Two-electron density-matrix bounds for nitroethylene (C₂H₃NO₂) with C1–H1 at 1.6 Å, (8e, 7o)

The model geometry is planar Cs, with these bond lengths in Å: C1–C2 1.32; C2–N 1.44; N–O1 1.21; N–O2 1.21; C1–H1 1.08; C1–H2 1.08; C2–H3 1.08. Angles: N–C2–C1 121°, O1–N–C2 116°, O2–N–C2 118°, H3–C2–C1 126°, H1–C1–C2 120°, H2–C1–C2 122°. Dihedrals: O1–N–C2–C1 180°, N–C2–C1–H1 0°. From there C1–H1 is set to 1.6 Å, the pieces moving rigidly. H is the Coulomb Hamiltonian of 8 electrons in the 7 natural orbitals of a ¹A′ CASSCF/6-31G solution, with 15 inner orbitals (15 a′) kept full. This finite model is defined by its integrals in double precision, and its lower bounds say nothing about the continuum.

Orbitals (Cs labels; main atomic weights):
1 (a″): π(N–O); N 2p 60%, O2 2p 20%
2 (a′): σ(C1–H1); H1 1s 45%, C1 2p 42%
3 (a″): π(C1–C2); C2 2p 51%, C1 2p 46%
4 (a″): nonbonding π; O1 2p 51%, O2 2p 49%
5 (a″): π*(N–O); N 2p 30%, O1 2p 27%, O2 2p 26%
6 (a″): π*(C1–C2); C2 2p 44%, C1 2p 42%
7 (a′): σ*(C1–H1); H1 1s 55%, C1 2p 32%

The determinant Φ with occupations |2222000⟩ lies at −281.2550 hartree. E is H's lowest singlet eigenvalue, in millihartree (mEh) from there, and −E will be called the correlation energy. How closely does each positivity condition bound E, and what does it forbid?

Energy bounds are rounded outwards (lower ones down, upper ones up). The gaps and percentages that follow come from the printed numbers, and are rounded down where marked ≥.

⟨H⟩ is linear in the one- and two-electron density matrices (the moments), so its minimum under conditions that every state obeys is a lower bound, here certified in interval arithmetic. The minimizing moments are called the optimum. With annihilators a, occupations n = a†a and their total N, ⟨B†B⟩ ≥ 0 for any linear combination B of monomials aa (D), a†a† (Q) or a†a (G). For aaa (T1) or a†aa (T2), the three-electron terms cancel in ⟨B†B + BB†⟩ ≥ 0. The moments are spin-invariant, and obey the sum rules ⟨X(N − 8)⟩ = ⟨XS_z⟩ = 0 for X = 1 or a†a. So the 8 electrons form 10 singlet and 18 triplet pairs, and the 6 holes 6 and 9. The 365 distinct moments fill blocks of these sizes.
operators | A′ | A″
D, Q, spin 0 | 18 | 10
D, Q, spin 1 | 11 | 10
G, spin 0 | 29 | 20
G, spin 1 | 29 | 20
T1, spin 1/2 | 52 | 60
T1, spin 3/2 | 20 | 15
T2, spin 1/2 | 158 | 185
T2, spin 3/2 | 72 | 75

H couples Φ by V = 177 mEh to a function with occupations |2220200⟩ that lies Δ = 579 above it, so those two alone reach about Δ/2 − √(V² + Δ²/4) = −50. Full CI (260 ¹A′ functions) gives a state Ψ with the leading weights |2222000⟩ 0.841, |2220200⟩ 0.059, |2022002⟩ 0.034, |2202020⟩ 0.025, |2202110⟩ 0.011, |2220110⟩ 0.0065 and occupations 1.987, 1.915, 1.907, 1.855, 0.167, 0.085, 0.085. Ψ proves E ≤ −134.793 and is numerically exact, so a lower bound's gap to that is its own slack. Among cheaper upper bounds, CISD (51 functions) gives −122.8, CISDT (134 functions) gives −123.4 and CISDTQ (222 functions) gives −134.44.

In the ladder, Pauli caps each spin orbital at one electron. An eigenvalue is the least value of a condition's mean square over B with coefficients of norm 1, and the last column has those below −10⁻⁵ of the next two conditions, at each optimum.
conditions | E ≥ | gap | gap over −E | seconds | eigenvalues
D | −3848 | 3713.207 | 2755% | 0.03 | Q −3.0, G −12
D+Pauli | −2997 | 2862.207 | 2123% | 0.04 | Q −1.0, G −6.0
DQ | −689 | 554.207 | 411% | 0.05 | G −2.0, T1 −0.50
DG | −166.3 | 31.507 | 23% | 0.07 | Q −0.12, T1 −0.11
DQG | −140.71 | 5.917 | 4.4% | 0.09 | T1 −0.0095, T2 −0.015
DQG+T1 | −136.589 | 1.796 | 1.3% | 0.2 | T2 −0.0050
DQG+T2 | −134.995 | 0.202 | 0.15% | 1.1 | –
DQG+T1+T2 | −134.995 | 0.202 | 0.15% | 1.2 | –

D alone lets orbital 1 [π(N–O)] hold 3.69 electrons, and Pauli closes 23% of the D gap.

The D+Pauli optimum violates Q, for example on orbital 1 [π(N–O)]. For B = a†₁↑a†₁↓, B†B = (1−n₁↑)(1−n₁↓) = 1 − n₁↑ − n₁↓ + n₁↑n₁↓ has the mean 0.006 in Ψ, but −0.974 in that optimum. In all, Q closes 81% of the D+Pauli gap. Imposing this inequality alone gives E ≥ −2694, or 13% of the gain from Q.

The DQ optimum violates G, for example on orbitals 4 [nonbonding π], 6 [π*(C1–C2)] and 7 [σ*(C1–H1)]. Take B₁ = a†₄↑a₇↓ and B₂ = a†₆↑a₇↓.
rounded mean of | Ψ | DQ
B₁†B₁ = (1−n₄↑)n₇↓ = n₇↓ − n₄↑n₇↓ | 0.003 | 0.131
B₂†B₂ = (1−n₆↑)n₇↓ = n₇↓ − n₆↑n₇↓ | 0.038 | −0.090
B₁†B₂ = −n₇↓a†₆↑a₄↑ | 0.000 | 0.463
The last column's −0.090 for B₂ is already impossible, and the cross term makes it worse. For B = B₁ − B₂, ⟨B†B⟩ = 0.131 − 0.090 − 2×0.463 = −0.885, against 0.041 in Ψ. In all, G closes 99% of the DQ gap. Imposing this 2×2 block alone gains next to nothing. All of G on these 3 orbitals gives E ≥ −685, or 0.7% of the gain from G.

The DG optimum violates Q, for example on orbitals 4 [nonbonding π] and 5 [π*(N–O)]. Take B₁ = a†₅↑a†₅↓ and B₂ = a†₄↑a†₄↓.
rounded mean of | Ψ | DG
B₁†B₁ = (1−n₅↑)(1−n₅↓) = 1 − n₅↑ − n₅↓ + n₅↑n₅↓ | 0.905 | 0.856
B₂†B₂ = (1−n₄↑)(1−n₄↓) = 1 − n₄↑ − n₄↓ + n₄↑n₄↓ | 0.072 | 0.044
B₁†B₂ = a₅↓a₅↑a†₄↑a†₄↓ = a†₄↑a†₄↓a₅↓a₅↑ | −0.242 | −0.246
In the last column the cross term's size exceeds the Cauchy–Schwarz limit √(0.856×0.044) = 0.194. For B = B₁ + 3B₂, ⟨B†B⟩ = 0.856 + 9×0.044 − 6×0.246 = −0.224, against 0.101 in Ψ. In all, Q closes 81% of the DG gap. Imposing this 2×2 block alone gives E ≥ −164.9, or 5.5% of the gain from Q. All of Q on these 2 orbitals gives E ≥ −164.9, or 5.5% of that gain.

The DQG optimum violates T1, for example on orbitals 2 [σ(C1–H1)], 5 [π*(N–O)], 6 [π*(C1–C2)] and 7 [σ*(C1–H1)]. Take B₁ = a₇↑a₆↑a₂↑ and B₂ = a₇↑a₅↑a₂↑ (braces are anticommutators).
rounded mean of | Ψ | DQG
{B₁†, B₁} = n₂↑n₆↑n₇↑ + (1−n₂↑)(1−n₆↑)(1−n₇↑) = 1 − n₂↑ − n₆↑ − n₇↑ + n₂↑n₆↑ + n₂↑n₇↑ + n₆↑n₇↑ | 0.0004 | 0.0005
{B₂†, B₂} = n₂↑n₅↑n₇↑ + (1−n₂↑)(1−n₅↑)(1−n₇↑) | 0.0011 | −0.0011
{B₁†, B₂} = [n₂↑n₇↑ − (1−n₂↑)(1−n₇↑)]a†₆↑a₅↑ = −(1 − n₂↑ − n₇↑)a†₆↑a₅↑ | −0.0006 | −0.0039
The last column's −0.0011 for B₂ is already impossible, and the cross term makes it worse. For B = B₁ + B₂, ⟨B†B + BB†⟩ = 0.0005 − 0.0011 − 2×0.0039 = −0.0084, against 0.0003 in Ψ. In all, T1 closes 70% of the DQG gap. Imposing this 2×2 block alone gives E ≥ −140.43, or 6.8% of the gain from T1. All of T1 on these 4 orbitals gives E ≥ −140.27, or 11% of that gain.

The DQG optimum violates T2, for example on orbitals 2 [σ(C1–H1)], 3 [π(C1–C2)], 6 [π*(C1–C2)] and 7 [σ*(C1–H1)]. Take B₁ = a†₃↓a₆↑a₂↑ and B₂ = a†₂↓a₇↑a₂↑.
rounded mean of | Ψ | DQG
{B₁†, B₁} = n₂↑(1−n₃↓)n₆↑ + (1−n₂↑)n₃↓(1−n₆↑) = n₃↓ − n₂↑n₃↓ + n₂↑n₆↑ − n₃↓n₆↑ | 0.071 | 0.066
{B₂†, B₂} = n₂↑(1−n₂↓)n₇↑ + (1−n₂↑)n₂↓(1−n₇↑) | 0.003 | 0.000
{B₁†, B₂} = −[n₂↑ + (1−n₂↑)]a†₂↓a†₆↑a₇↑a₃↓ = −a†₂↓a†₆↑a₇↑a₃↓ | 0.013 | 0.017
In the last column B₂ has a mean square of about zero, which by Cauchy–Schwarz leaves no room for such a cross term. For B = B₁ − 3B₂, ⟨B†B + BB†⟩ = 0.066 + 9×0.000 − 6×0.017 = −0.036, against 0.020 in Ψ. In all, T2 closes 97% of the DQG gap. Imposing this 2×2 block alone gives E ≥ −140.24, or 8.2% of the gain from T2. All of T2 on these 4 orbitals gives E ≥ −139.20, or 26% of that gain.

The DQG+T1 optimum violates T2, for example on orbitals 1 [π(N–O)], 2 [σ(C1–H1)] and 4 [nonbonding π]. Take B₁ = a†₁↓a₄↑a₂↑ and B₂ = a†₄↓a₄↑a₂↑.
rounded mean of | Ψ | DQG+T1
{B₁†, B₁} = (1−n₁↓)n₂↑n₄↑ + n₁↓(1−n₂↑)(1−n₄↑) = n₁↓ − n₁↓n₂↑ − n₁↓n₄↑ + n₂↑n₄↑ | 0.0092 | 0.0120
{B₂†, B₂} = n₂↑n₄↑(1−n₄↓) + (1−n₂↑)(1−n₄↑)n₄↓ | 0.0003 | −0.0002
{B₁†, B₂} = −[n₂↑n₄↑ − (1−n₂↑)(1−n₄↑)]a†₄↓a₁↓ = (1 − n₂↑ − n₄↑)a†₄↓a₁↓ | 0.0002 | 0.0033
The last column's −0.0002 for B₂ is already impossible, and the cross term makes it worse. For B = B₁ − 3B₂, ⟨B†B + BB†⟩ = 0.0120 − 9×0.0002 − 6×0.0033 = −0.0096, against 0.0107 in Ψ. In all, T2 closes 89% of the DQG+T1 gap. Imposing this 2×2 block alone gives E ≥ −136.578, or 0.7% of the gain from T2. All of T2 on these 3 orbitals gives E ≥ −136.576, or 0.8% of that gain.

The optima's moments, here and above, are uncertified. In this selection, n with no arrow counts both spins, and S is an orbital's spin.
rounded mean of | Ψ | DQG+T1+T2 | DQG+T1 | DQG | DQ
n₁ | 1.987 | 1.987 | 1.986 | 1.984 | 1.991
n₂ | 1.915 | 1.914 | 1.912 | 1.910 | 1.000
n₃ | 1.907 | 1.906 | 1.904 | 1.899 | 1.003
n₄ | 1.855 | 1.855 | 1.854 | 1.852 | 1.005
n₅ | 0.167 | 0.167 | 0.170 | 0.173 | 1.000
n₆ | 0.085 | 0.085 | 0.086 | 0.091 | 1.002
n₇ | 0.085 | 0.085 | 0.088 | 0.091 | 1.000
a†₅↑a†₅↓a₄↓a₄↑ | −0.242 | −0.242 | −0.243 | −0.243 | 0.028
a†₇↑a†₇↓a₂↓a₂↑ | −0.193 | −0.193 | −0.194 | −0.199 | 0.000
a†₆↑a†₆↓a₃↓a₃↑ | −0.164 | −0.165 | −0.167 | −0.182 | 0.065
S₅·S₆ | −0.015 | −0.015 | −0.015 | −0.013 | 0.007
S₂·S₃ | −0.004 | −0.005 | −0.006 | −0.001 | −0.242

So −134.995 ≤ E ≤ −134.793. CISD provably holds at least 122.8/140.71 ≥ 87.2% of the correlation energy by DQG, and 122.8/134.995 ≥ 90.9% by DQG+T1+T2.